Chiral Rabi model with a Kerr term and a cross-Kerr term: bounds on ⟨a†a⟩

A doublet (σz = ±1, σ₊ = σ₋† = |↑⟩⟨↓|) couples to untruncated oscillators a and b. In units of a's quantum,
H = a†a + b†b + 1.5σz + 0.25a†²a² + 0.05a†a b†b + (aσ₊ + a†σ₋) + (b†σ₊ + bσ₋).
Enclose ⟨a†a⟩ in the lowest of the states that H connects to |0,0,↓⟩ (no quanta in a, none in b).

Bounds are rounded outwards (lower ones down, upper ones up), and pivots are rounded down. Widths come from the printed numbers.

aσ₊ annihilates |0,0,↓⟩, and b†σ₊ and a†σ₋ alternately generate |0,0,↓⟩, |0,1,↑⟩, |1,1,↓⟩, |1,2,↑⟩, |2,2,↓⟩, …. In this chain d(n) = ⟨n|H|n⟩ and β(n) = ⟨n−1|H|n⟩², counting sites from 0.
|j,j,↓⟩: d(2j) = j + j − 1.5 + 0.25j(j−1) + 0.05j² = 0.3j² + 1.75j − 1.5, β(2j) = j.
|j,j+1,↑⟩: d(2j+1) = j + (j+1) + 1.5 + 0.25j(j−1) + 0.05j(j+1) = 0.3j² + 1.8j + 2.5, β(2j+1) = j+1.
Thus d = −1.5, 2.5, 0.55, 4.6, 3.2, 7.3, 6.45, 10.6, … and β = 0, 1, 1, 2, 2, 3, 3, 4, ….

The lowest state is a trial state for H + εa†a, whose lowest level therefore obeys E(ε) ≤ E(0) + ε⟨a†a⟩. So E(0) is needed from above, and E(±ε) from below. The state ψ = (100, −27, 13, −3, 1) has Σψ² = 10908 and Σdψ² = −15000 + 1822.5 + 92.95 + 41.4 + 3.2 = −13039.95, and the links subtract 2(2700√1 + 351√1 + 39√2 + 3√2) ≥ 6220.7, so ⟨H⟩ ≤ (−13039.95 − 6220.7)/10908 ≤ −1.7657. Its own value of a†a, (169 + 9 + 2)/10908 ≈ 0.0165, is no bound.

For ε = 0.05, d(2j) = 0.3j² + 1.8j − 1.5 and d(2j+1) = 0.3j² + 1.85j + 2.5. For any weight q > 0, a link can lower the energy by at most qψ(n)² + (β/q)ψ(n−1)², by a completed square. So H ≥ diag R, with R(n) = d(n) − q(n) − β(n+1)/q(n+1) and q(0) = 0. The weights q(2j) = 2j and q(2j+1) = 2(j+1) give
R(2j) = 0.3j² + 1.8j − 1.5 − 2j − 0.5 = 0.3j² − 0.2j − 2,
R(2j+1) = 0.3j² + 1.85j + 2.5 − 2(j+1) − 0.5 = 0.3j² − 0.15j.
Beyond site 4, R(n) ≥ R(6) = 0.1 ≥ x = −1.7652, so there the pivots of H − x, eliminated inwards by p(n) = d(n) − x − β(n+1)/p(n+1), are at least q(n). From q(5) = 6, rounding down:
p(4): 5.0652 − 3/6 → 4.5652
p(3): 6.4152 − 2/4.5652 → 5.9771
p(2): 2.3652 − 2/5.9771 → 2.0305
p(1): 4.2652 − 1/2.0305 → 3.7727
p(0): 0.2652 − 1/3.7727 → 0.0001
All are positive, so E(0.05) ≥ −1.7652.

For ε = −0.05, d(2j) = 0.3j² + 1.7j − 1.5 and d(2j+1) = 0.3j² + 1.75j + 2.5. The same q gives R(2j) = 0.3j² − 0.3j − 2 and R(2j+1) = 0.3j² − 0.25j. Beyond site 4, R(n) ≥ R(6) = −0.2 ≥ x = −1.767, and from q(5) = 6:
p(4): 4.867 − 3/6 → 4.367
p(3): 6.317 − 2/4.367 → 5.859
p(2): 2.267 − 2/5.859 → 1.9256
p(1): 4.267 − 1/1.9256 → 3.7476
p(0): 0.267 − 1/3.7476 → 0.0001
So E(−0.05) ≥ −1.767.

Hence ⟨a†a⟩ ≥ (−1.7652 + 1.7657)/0.05 = 0.01 and ⟨a†a⟩ ≤ (−1.7657 + 1.767)/0.05 = 0.026. With more digits in the energies, and ⟨a†a⟩ ≈ 0.0177 as the scale:
last site kept | ε | lower | upper | width/⟨a†a⟩
2 | ±0.1 | −0.06 | 0.10 | 9.0
2 | ±0.01 | −0.75 | 0.79 | 87
2 | ±0.001 | −7.7 | 7.8 | 876
4 | ±0.1 | 0.0162 | 0.0193 | 0.18
4 | ±0.01 | 0.0133 | 0.0221 | 0.50
4 | ±0.001 | −0.025 | 0.061 | 4.9
8 | ±0.1 | 0.0166 | 0.0189 | 0.13
8 | ±0.01 | 0.01758 | 0.01781 | 0.013
8 | ±0.001 | 0.017683 | 0.017705 | 0.0012

The curvature −E″(0) ≈ 0.021 adds about 0.021|ε| to the width at small ε, while errors in the energies are divided by |ε|. From the row with last site 8 and ε = ±0.001, 0.017683 ≤ ⟨a†a⟩ ≤ 0.017705.